Delsarte–Yudin and Cohn–Woo three-point bounds for 46 particles on the sphere S³ with the image-screened repulsion 1/r − 1/√(r² + 0.64)

N = 46 classical particles lie on the unit sphere in ℝ⁴, and r is the chord between two. The energy E sums 1/r − 1/√(r² + 0.64) over all 1035 pairs, and E₀ is its minimum.

Bounds are rounded outwards (lower ones down, upper ones up). The percentages that pairs and triples leave or close come from the printed bounds, and shares of the slack are rounded so that they add up.

Write 1/r − 1/√(r² + 0.64) as f(t), with t = x·y = 1 − r²/2. The zonal polynomials of S³ are P₁ = t, P₂ = (4t² − 1)/3, P₃ = 2t³ − t, P₄ = (16t⁴ − 12t² + 1)/5, P₅ = (16t⁵ − 16t³ + 3t)/3, P₆ = (64t⁶ − 80t⁴ + 24t² − 1)/7, … By the addition theorem, each structure factor S_k = 1 + (1/23) Σ_pairs P_k(t) is a sum of squares. For h = Σ c_k P_k,
E = 1058 c₀ − 23 h(1) + Σ_pairs (f − h) + 23 Σ_(k≥1) c_k S_k,
so E₀ ≥ 1058 c₀ − 23 h(1) if h ≤ f and c₁, c₂, … ≥ 0.

Where should h touch f? The uniform moments are ⟨t^j⟩ = 0, 1/4, 0, 1/8, 0, 5/64, 0, 7/128, … If S₁ to S_m vanished, a particle's 45 partners would have Σ t^j = 46⟨t^j⟩ − 1 = −1, 21/2, −1, 19/4, −1, 83/32, −1, 97/64, … up to j = m. Rule m, the Gauss or Radau quadrature for these sums, puts w partners at each root t of a polynomial. As f's derivatives are nonnegative, its Hermite interpolant there is an h ≤ f. Each has c_k ≥ 0, and proves E₀ ≥ 23 Σ w f. The last column is the rule's own 1 + Σ w P_(m+1)(t), which no real configuration can make negative. All entries are calculated from the unrounded t and w.
m | polynomial | t (w) | f(t) | lower bound | S_(m+1)
1 | 45t + 1 | −0.022 (45) | 0.08904 | 92.1 | −14
2 | (t + 1)(88t − 19) | −1 (8.81), 0.216 (36.19) | 0.03576, 0.1256 | 111.7 | −15
3 | 82t² + 6t − 19 | −0.519 (21.83), 0.446 (23.17) | 0.05228, 0.1937 | 129.4 | −7.2
4 | (t + 1)(114t² − 26t − 19) | −1 (3.04), −0.310 (24.22), 0.538 (17.74) | 0.03576, 0.06396, 0.2406 | 136.33 | −7.0
5 | 32t³ + 6t² − 14t − 1 | −0.729 (10.32), −0.070 (21.55), 0.612 (13.13) | 0.04378, 0.08381, 0.2944 | 140.86 | −3.3
6 | (t + 1)(208t³ − 18t² − 78t + 3) | −1 (1.27), −0.590 (13.1), 0.038 (19.25), 0.638 (11.38) | 0.03576, 0.04912, 0.09646, 0.3195 | 142.170 | −1.7
7 | 128t⁴ + 80t³ − 66t² − 30t + 3 | −0.873 (3.7), −0.484 (12.92), 0.086 (17.57), 0.647 (10.81) | 0.03919, 0.05397, 0.1030, 0.3277 | 142.463 | 2.9
At m = 8, the rule has a root outside (−1, 1). Rule 7 has S₉ = 5.4, S₁₀ = −1.5, S₁₁ = −1.4, S₁₂ = 1.8, S₁₃ = 0.60. Imposing S_k ≥ 0 up to k = 24 gives 142.544.

For an explicit h of degree 5, round the nodes to −0.7, −0.7, −0.1, −0.1, 0.6, 0.6 (doubled where h is tangent). Calculated unrounded and shown to 5 decimals, f's divided differences are
order 0: 0.04481, 0.04481, 0.08081, 0.08081, 0.2847, 0.2847
order 1: 0.03636, 0.06, 0.09751, 0.29127, 0.81884
order 2: 0.0394, 0.06252, 0.2768, 0.75366
order 3: 0.03852, 0.16483, 0.68124
order 4: 0.09716, 0.39723
order 5: 0.23083
h = 0.04481 + 0.03636(t + 0.7) + 0.0394(t + 0.7)² + 0.03852(t + 0.7)²(t + 0.1) + 0.09716(t + 0.7)²(t + 0.1)² + 0.23083(t + 0.7)²(t + 0.1)²(t − 0.6)
= 0.09125 + 0.1123t + 0.0908t² + 0.15243t³ + 0.32799t⁴ + 0.23083t⁵
= 0.15495 + 0.26065 P₁ + 0.25259 P₂ + 0.19163 P₃ + 0.1025 P₄ + 0.04328 P₅.
Here f − h = (t + 0.7)²(t + 0.1)²(t − 0.6)² f⁽⁶⁾(ξ)/720 ≥ 0, h(1) = 1.0056 and E₀ ≥ 140.8.

Could real particles follow rule 7? Call its shells A, B, C, D. The polynomials ℓ_a = Σ ℓ_ak P_k that are 1 on shell a and 0 on the others are 0.0621 − 0.3548 P₁ + 0.3286 P₂ − 0.8837 P₃, 0.3335 − 0.3343 P₁ + 0.421 P₂ + 1.9962 P₃, 0.3122 − 0.1478 P₁ − 1.7392 P₂ − 1.6314 P₃, 0.2923 + 0.8369 P₁ + 0.9897 P₂ + 0.5189 P₃. Sums of their products would be uniform averages, so a pair in shell c, at t, would carry 46 Σ ℓ_ak ℓ_bk P_k(t)/n_k − ℓ_a(1)δ_bc − ℓ_b(1)δ_ac triangles with the other sides a and b, where n_k = 1, 4, 9, 16 counts harmonics. The table uses the unrounded t and ℓ, and takes each triangle on one of its sides.
ab on c | Gram determinant | count
AA on A | −2.616 | −0.04
AB on A | −1.497 | 0.147
AC on A | −0.4 | −0.317
AD on A | 0.043 | 2.914
BB on A | −0.641 | −0.625
BC on A | 0.069 | 6.019
BD on A | 0.132 | 7.384
CC on A | 0.211 | 11.317
CD on A | −0.284 | 0.547
DD on A | −1.328 | −0.039
BB on B | 0.069 | 2.588
BC on B | 0.564 | 5.39
BD on B | 0.416 | 4.126
CC on B | 0.744 | 6.011
CD on B | 0.286 | 4.441
DD on B | −0.476 | 0.124
CC on C | 0.979 | 5.268
CD on C | 0.577 | 4.489
DD on C | 0.228 | 2.935
DD on D | 0.287 | 4.901
The count is negative for AA on A, AC on A, BB on A and DD on A. The count is positive, although a negative determinant forbids the triangle, for AB on A, CD on A and DD on B.

For three distinct particles x, y, z let u = x·y, v = x·z, p = y·z − uv and q = (1 − u²)(1 − v²). The zonal polynomials of the azimuths about x become Q₀ = 1, Q₁ = p, Q₂ = (3p² − q)/2, Q₃ = (5p³ − 3pq)/2, Q₄ = (35p⁴ − 30p²q + 3q²)/8, Q₅ = (63p⁵ − 70p³q + 15pq²)/8, … Averaged over triples, M_k[i, j] = 44⟨u^i v^j Q_k⟩ + ⟨u^(i+j) (1 − u²)^k⟩ is positive semidefinite, by the same addition theorem, and the Gram determinant requires q ≥ p². A semidefinite program adds this up to total degree D, and interval arithmetic verifies its bound.
D | moments | nearest shells t (w) with w > 0.06, uncertified | lower bound | seconds
14 | 146 | …, −0.51 (6.3), −0.14 (7.6), 0.14 (12.9), 0.63 (0.4), 0.65 (10.1) | 142.545 | 3.6
16 | 203 | …, −0.12 (7), 0.13 (12.2), 0.32 (0.8), 0.64 (8.3), 0.67 (2.1) | 142.580 | 9.9

The best of 1000 numerical descents has, numerically, 7 kinds of site, with t from −1 to 0.736. Its verified energy gives 142.580 ≤ E₀ ≤ 142.896. Random positions average 196.73, so the correlation energy (the amount that the upper bound saves) is 53.83. Pairs alone leave 0.65% of the correlation energy. Triples close 0.3% of that at D = 14 and 10.2% at D = 16, leaving 0.59%.

At D = 16 the gain over pairs (uncertified) falls to 95% without M₀, 25% without M₁, 43% without M₂, 57% without M₃ and 91% without M₅. It stays above 95% without any one of q ≥ p² and M₄. These tests don't cover the other constraints. S₁ to S₁₀ are 0, 0.00012, 0, 0.00018, 0, 0.00093, 0.0047, 3.8, 2.9, 0 in the relaxed optimum (where 0 means under 10⁻⁴) and 0, 2.5×10⁻⁶, 0.00070, 0.0058, 0.0045, 0.031, 0.16, 4.4, 0.92, 1.1 in the trial. On the trial, the certificate's slack comes from penalized triangles (65%), the S_k (9%), M₂ (7%), M₄ (6%) and smaller terms (13%). No pair's slack can exceed the gap, so interval bounds on it show that a ground state has every r ≥ 0.33.